A two-dimensional donor in a disc with a magnetic field: local-energy bounds

In effective atomic units, H = ½(−i∇ + A)² − 1/r acts in the 2D continuum region r < 2, with ψ = 0 at r = 2. The vector potential A_φ = ½r describes a uniform field B = 1. States go as e^(imφ). Bound E, the lowest level with m = −1, from both sides. Levels are counted within that sector.

Bounds, including intermediate ones, are rounded outwards (lower ones down, upper ones up). Gaps and shortfalls come from the printed numbers.

Here ½(m/r + A_φ)² = 0.5/r² − 0.5 + 0.125r². The terms −0.5 + 0.125r² are at least −0.5. Removing the wall at r = 2 lowers every level, to the Coulomb level n = 1 + 1/2 = 3/2, so E ≥ −1²/(2·1.5²) − 0.5 ≥ −0.7223. A share 0.35 of the kinetic energy holds −1/r above its level n = 3/2, −(2/9)/0.35. The other 0.65 sees the empty cavity, whose lowest level exceeds 1.835, so E ≥ 0.65·1.835 − (2/9)/0.35 − 0.5 ≥ 0.05782. The tangent 1/r ≤ (3/8)/r² + 2/3 turns the empty cavity's Bessel order 1 into 1/2. That function's first positive zero exceeds 3.141, so E ≥ 3.141²/8 − 2/3 − 0.5 ≥ 0.06656.

Put r = 2x and write the radial function as r f(x). On 0 < x < 1,
  Hf = [−x f″ − 3f′ − (4 + 4x − 4x³)f]/(8x).
The boundary condition is f(1) = 0. If f > 0 inside, E lies between the extremes of the local energy e = Hf/f (Barta). For e to stay finite, f needs f′(0) = −(4/3)f(0) (the cusp) and f″(1) = −3f′(1).

For f = a₀ + a₁x + a₂x² + a₃x³ that means 4a₀ + 3a₁ = 0, a₀ + a₁ + a₂ + a₃ = 0 and 3a₁ + 8a₂ + 15a₃ = 0, so f = 21 − 28x + 3x² + 4x³ = (1 − x)(21 − 7x − 4x²). Then e = (1 + 11x + 25x² − 7x³ − 4x⁴)/(42 − 14x − 8x²), which is least at x = 0 and greatest at x = 1, so 1/42 ≤ E ≤ 1.3.

Degree 4 allows:
  f = (1 − x)(15 − 5x − 8x² + 4x³) = 15 − 20x − 3x² + 12x³ − 4x⁴,
  f′ = −20 − 6x + 36x² − 16x³,
  f″ = −6 + 72x − 48x²,
  8x·Hf = 44x − 88x² + 120x³ − 112x⁴ + 4x⁵ + 48x⁶ − 16x⁷,
  e = (11 − 11x + 19x² − 9x³ − 8x⁴ + 4x⁵)/(30 − 10x − 16x² + 8x³).
Expand both polynomials in x^j(1 − x)^(5 − j):
j | numerator | denominator | ratio
0 | 11 | 30 | 0.367
1 | 44 | 140 | 0.314
2 | 85 | 244 | 0.348
3 | 92 | 200 | 0.460
4 | 42 | 78 | 0.538
5 | 6 | 12 | 0.500
The denominators are positive, so f has no other zero and e is a weighted mean of the ratios. Rows 1 and 4, rounded outwards, prove 0.314 ≤ E ≤ 0.539. Subdivision sharpens that to 0.345 ≤ E ≤ 0.509, with e least near x = 0.18.

Degree 8 does better:
  f = (1 − x)(162 − 54x − 93x² + 22x³ + 42x⁴ − 11x⁵ − 10x⁶ + 4x⁷) = 162 − 216x − 39x² + 115x³ + 20x⁴ − 53x⁵ + x⁶ + 14x⁷ − 4x⁸,
  f′ = −216 − 78x + 345x² + 80x³ − 265x⁴ + 6x⁵ + 98x⁶ − 32x⁷,
  f″ = −78 + 690x + 240x² − 1060x³ + 30x⁴ + 588x⁵ − 224x⁶,
  8x·Hf = 528x − 705x² − 136x³ + 451x⁴ − 72x⁵ − 214x⁶ + 340x⁷ − 252x⁸ + 20x⁹ + 56x¹⁰ − 16x¹¹,
  e = (528 − 177x − 313x² + 138x³ + 66x⁴ − 148x⁵ + 192x⁶ − 60x⁷ − 40x⁸ + 16x⁹)/(1296 − 432x − 744x² + 176x³ + 336x⁴ − 88x⁵ − 80x⁶ + 32x⁷).
Expand both polynomials in x^j(1 − x)^(9 − j):
j | numerator | denominator | ratio
0 | 528 | 1296 | 0.40741
1 | 4575 | 11232 | 0.40732
2 | 17279 | 42456 | 0.40699
3 | 37343 | 91736 | 0.40707
4 | 50937 | 124872 | 0.40791
5 | 45435 | 111248 | 0.40841
6 | 26505 | 65080 | 0.40727
7 | 9837 | 24200 | 0.40649
8 | 2127 | 5208 | 0.40841
9 | 202 | 496 | 0.40726
Rows 7 and 5, rounded outwards, prove 0.40648 ≤ E ≤ 0.40842. Subdivision sharpens that to 0.40723 ≤ E ≤ 0.40764, with e least near x = 0.19.

The next level in the sector is Δ ≈ 4.07 higher. Polynomials fitted to flatten e about a numerical solution's energy, checked exactly, give:
degree | lower | upper | gap/Δ | seconds
5 | 0.381 | 0.440 | 0.014 | 0.008
7 | 0.4068 | 0.4082 | 3.4e-4 | 0.01
9 | 0.407490 | 0.407512 | 5.4e-6 | 0.01
11 | 0.40750093 | 0.40750117 | 5.9e-8 | 0.02

At E ≈ 0.4075 the eigenfunction's series begins 1 − 1.33x − 0.241x² + 0.710x³ + 0.121x⁴ − 0.313x⁵, and f/162 begins 1 − 1.33x − 0.241x² + 0.710x³ + 0.123x⁴ − 0.327x⁵. The printed f of degree 8 has ⟨r⟩ ≈ 1.019, against 1.019 for the eigenfunction (both uncertified). Its bounds are 1.0e-4 Δ apart, while its mean energy agrees with E to 1e-8 Δ. The comparison bounds fall short of the best upper bound by 0.28 Δ (free atom), 0.086 Δ (shared kinetic energy) and 0.084 Δ (inverse-square tangent).

Local-energy bounds on the same level with ∂ψ/∂r = −σψ at r = 2:
σ | lower | upper
0 | −0.5393 | −0.5392
0.5 | −0.3191 | −0.3190
5 | 0.2031 | 0.2032
∞ (ψ = 0) | 0.4075 | 0.4076
The level crosses zero between σ = 0.5 and 5.